Two fermions and an impurity in a one-dimensional trap

Two identical fermions A of mass 6 and an atom B of mass 1 move on a continuous line, each in a harmonic trap with ħ = ω = 1. Pairs repel by gδ(x − x′), with g(AB) = 10. E is the lowest level of odd parity of the internal motion, without the centre of mass's ½.

Bounds are rounded outwards (lower ones down, upper ones up). Gaps come from the printed numbers.

In mass-scaled coordinates this is a plane oscillator, where a pair of reduced mass μ makes a δ line of strength γ = g√μ: 10√(6/7) = 9.2582 for AB. Each ordering fills a wedge of angle φ, with cos²φ = 3 × (6/7)/6² = 1/14 (74.50°) for AAB and cos²φ = (6/7) × (6/7)/1² = 36/49 (31.00°) for ABA. Free levels are 2, 4, 4, 6, 6, 6, 8, 8, …, and hard cores on all three pairs give 1 + 180°/74.50° in AAB, so 2 ≤ E ≤ 3.417.

In the free state with (0, 1) quanta along and across AA, √π V = 2 × 9.2582 × 13/14 ≈ 17.194, so first order estimates 2 + 17.194/√π = 11.701, beyond even the hard-core value.

Weinstein weakens each line by letting it act on only n Hermite modes. With G their free resolvent, each negative eigenvalue of 1/γ + G(ε) is a level lifted above ε. Take ε = 3.29 and the mode x exp(−x²/2), which leaves 1.79 for the motion across. On one line G = Γ(−0.645)/2Γ(−0.145) = 0.2546. Between lines whose directions differ by θ, √π G = Σⱼ C(2j, j) 4⁻ʲ cos²ʲ⁻¹θ (cos²θ − 2j sin²θ)/(2j + 2 − ε):
AB and the other AB, θ = 180° − 31.00°: −√(36/49) × [−1/1.29 + (5/49)/0.71 − (216/2401)/2.71 − (2430/16807)/4.71 − 0.150/6.71 + …], so the whole series gives G = 0.3728.
On the normalized difference of the AB modes, 1/γ + G = 0.1080 + 0.2546 − 0.3728 ≈ −0.010. Of one free level under 3.29, none can stay, so E ≥ 3.29. At 3.34, 0.057 lifts zero of one, too few.

Rayleigh–Ritz with polynomials in each wedge's polar coordinates gives upper bounds. Gaps are relative to the shift from 2, about 1.33.
n | trial functions | lower | upper | gap | time
1 | hard cores | 3.29 | 3.42 | 9.8% | 70 ms
2 | 12 | 3.332 | 3.357 | 1.9% | 0.10 s
4 | 40 | 3.33436 | 3.33466 | 0.023% | 0.12 s
8 | 84 | 3.334577 | 3.334616 | 0.0029% | 0.19 s
16 | 180 | 3.3346078 | 3.3346140 | 0.00047% | 0.38 s
32 | 288 | 3.3346128 | 3.3346140 | 9.0×10⁻⁵% | 1.2 s
So 3.3346128 ≤ E ≤ 3.3346140.

The same methods enclose the other low levels of this symmetry.
level | free | bounds (lower at n = 8) | all cores hard
second | 4 | [5.31193, 5.31209] | 3 + 180°/74.50° ≈ 5.416 in AAB
third | 4 | [5.673037, 5.673041] | 1 + 360°/74.50° ≈ 5.832 in AAB
fourth | 6 | [6.375479, 6.375480] | 1 + 180°/31.00° ≈ 6.806 in ABA
fifth | 6 | [7.29128, 7.29170] | 5 + 180°/74.50° ≈ 7.416 in AAB
sixth | 6 | [7.646239, 7.646264] | 3 + 360°/74.50° ≈ 7.832 in AAB

Scaling all couplings:
g(AB) | lower at n = 16 | upper
1 | 2.6856349 | 2.6856365
5 | 3.2469357 | 3.2469413
20 | 3.3763699 | 3.3763765
100 | 3.4083656 | 3.4083724